An electron in a layer with image forces, an electric field, a magnetic field and a Robin wall: local-energy bounds

In effective atomic units, H = −½ d²/dz² − 0.25/z − 0.1z + 0.125z² acts in the 1D continuum region 0 < z < 4, with ψ = 0 at z = 0 and ∂ψ/∂z = −0.25ψ at z = 4. The 1/z term is the attraction to an image charge. The electric force is 0.1, towards the right wall. A magnetic field B = 0.5 lies in the plane of the walls, and the momentum along them centres its parabola at z = 0. Bound E, the second level, from both sides.

Bounds are rounded outwards (lower ones down, upper ones up). Gaps come from the printed numbers.

Put z = 4x and write ψ = f(x). On 0 < x < 1,
  Hf = [−5x f″ − (10 + 64x² − 320x³)f]/(160x).
The boundary conditions are f(0) = 0 and f′(1) = −f(1). Any such f with one simple node and a bounded local energy e = Hf/f is the second eigenfunction of H − e, with eigenvalue 0, so E lies between the extremes of e. The node is put at x = 4/9. For e to stay finite, f needs f″(0) = −2f′(0) and f″(4/9) = 0.

The simplest choice is f = 29056x − 29056x² − 240848x³ + 451890x⁴ − 211167x⁵ = x(4 − 9x)(7264 + 9080x − 39782x² + 23463x³). Then e = (939500 − 1206688x + 754365x² + 2725824x³ − 7115936x⁴ + 3754080x⁵)/(581120 + 726400x − 3182560x² + 1877040x³), which is least at x = 1 and greatest near x = 0.78, so −74.5 ≤ E ≤ 2.0.

Degree 6 allows:
  f = x(4 − 9x)(208 + 260x − 1541x² + 1665x³ − 567x⁴) = 832x − 832x² − 8504x³ + 20529x⁴ − 17253x⁵ + 5103x⁶,
  f′ = 832 − 1664x − 25512x² + 82116x³ − 86265x⁴ + 30618x⁵,
  f″ = −1664 − 51024x + 246348x² − 345060x³ + 153090x⁴,
  160x·Hf = 263440x² − 1199948x³ + 1839498x⁴ − 314904x⁵ − 4086166x⁶ + 7673472x⁷ − 5847552x⁸ + 1632960x⁹,
  e = (32930 − 75901x + 59160x² + 93747x³ − 299840x⁴ + 284544x⁵ − 90720x⁶)/(16640 + 20800x − 123280x² + 133200x³ − 45360x⁴).
Expand both polynomials in x^j(1 − x)^(6 − j):
j | numerator | denominator | ratio
0 | 32930 | 16640 | 1.98
1 | 121679 | 120640 | 1.01
2 | 173605 | 230320 | 0.75
3 | 229977 | 180880 | 1.27
4 | 71301 | 72160 | 0.99
5 | 20820 | 19600 | 1.06
6 | 3920 | 2000 | 1.96
The denominators are positive, so f has no other zero and e is a weighted mean of the ratios. Rows 2 and 0 prove 0.75 ≤ E ≤ 1.98. Subdivision sharpens that to 1.01 ≤ E ≤ 1.98, with e least near x = 0.46.

Degree 8 does better:
  f = x(4 − 9x)(256 + 320x − 944x² − 1570x³ + 4496x⁴ − 3397x⁵ + 864x⁶) = 1024x − 1024x² − 6656x³ + 2216x⁴ + 32114x⁵ − 54052x⁶ + 34029x⁷ − 7776x⁸,
  f′ = 1024 − 2048x − 19968x² + 8864x³ + 160570x⁴ − 324312x⁵ + 238203x⁶ − 62208x⁷,
  f″ = −2048 − 39936x + 26592x² + 642280x³ − 1621560x⁴ + 1429218x⁵ − 435456x⁶,
  160x·Hf = 209920x² − 131936x³ − 2840344x⁴ + 7884964x⁵ − 8877314x⁶ + 490814x⁷ + 13813568x⁸ − 19474496x⁹ + 11386944x¹⁰ − 2488320x¹¹,
  e = (26240 + 42548x − 259310x² + 402173x³ − 204775x⁴ − 399392x⁵ + 828064x⁶ − 571168x⁷ + 138240x⁸)/(20480 + 25600x − 75520x² − 125600x³ + 359680x⁴ − 271760x⁵ + 69120x⁶).
Expand both polynomials in x^j(1 − x)^(8 − j):
j | numerator | denominator | ratio
0 | 26240 | 20480 | 1.281
1 | 252468 | 189440 | 1.333
2 | 773246 | 677120 | 1.142
3 | 1209261 | 1105760 | 1.094
4 | 1242420 | 928480 | 1.338
5 | 575658 | 443440 | 1.298
6 | 161546 | 134160 | 1.204
7 | 30445 | 23600 | 1.290
8 | 2620 | 2000 | 1.310
Rows 3 and 4, rounded outwards, prove 1.093 ≤ E ≤ 1.339. Subdivision sharpens that to 1.196 ≤ E ≤ 1.310, with e least near x = 0.37.

The next level is Δ ≈ 1.10 higher. Polynomials that share a numerical solution's node, near x = 0.4405, are fitted to flatten e about its energy. Checked exactly, they give:
degree | lower | upper | gap/Δ | seconds
7 | 0.98 | 1.49 | 0.46 | 0.02
9 | 1.240 | 1.272 | 0.029 | 0.02
11 | 1.2540 | 1.2565 | 0.0023 | 0.03
13 | 1.25528 | 1.25542 | 1.3e-4 | 0.03
16 | 1.2553538 | 1.2553550 | 1.1e-6 | 0.06
19 | 1.2553544044 | 1.2553544070 | 2.4e-9 | 0.08

At E ≈ 1.255 the eigenfunction's series begins x − x² − 6.36x³ + 3.34x⁴ + 16.3x⁵, and f/1024 begins x − x² − 6.5x³ + 2.16x⁴ + 31.4x⁵. The printed f of degree 8 has ⟨z⟩ ≈ 2.489, against 2.482 for the eigenfunction (both uncertified). Its bounds are 0.10 Δ apart, while its mean energy is only 1.6e-4 Δ above E (from unrounded values). With the node held at 4/9, the fit of degree 19 gives only 1.221 ≤ E ≤ 1.269, a gap of 0.044 Δ.

Local-energy bounds on the same level with ∂ψ/∂z = −σψ at z = 4:
σ | lower | upper
0 | 1.2089 | 1.2090
0.2 | 1.2471 | 1.2472
2 | 1.3873 | 1.3874
∞ (ψ = 0) | 1.4901 | 1.4902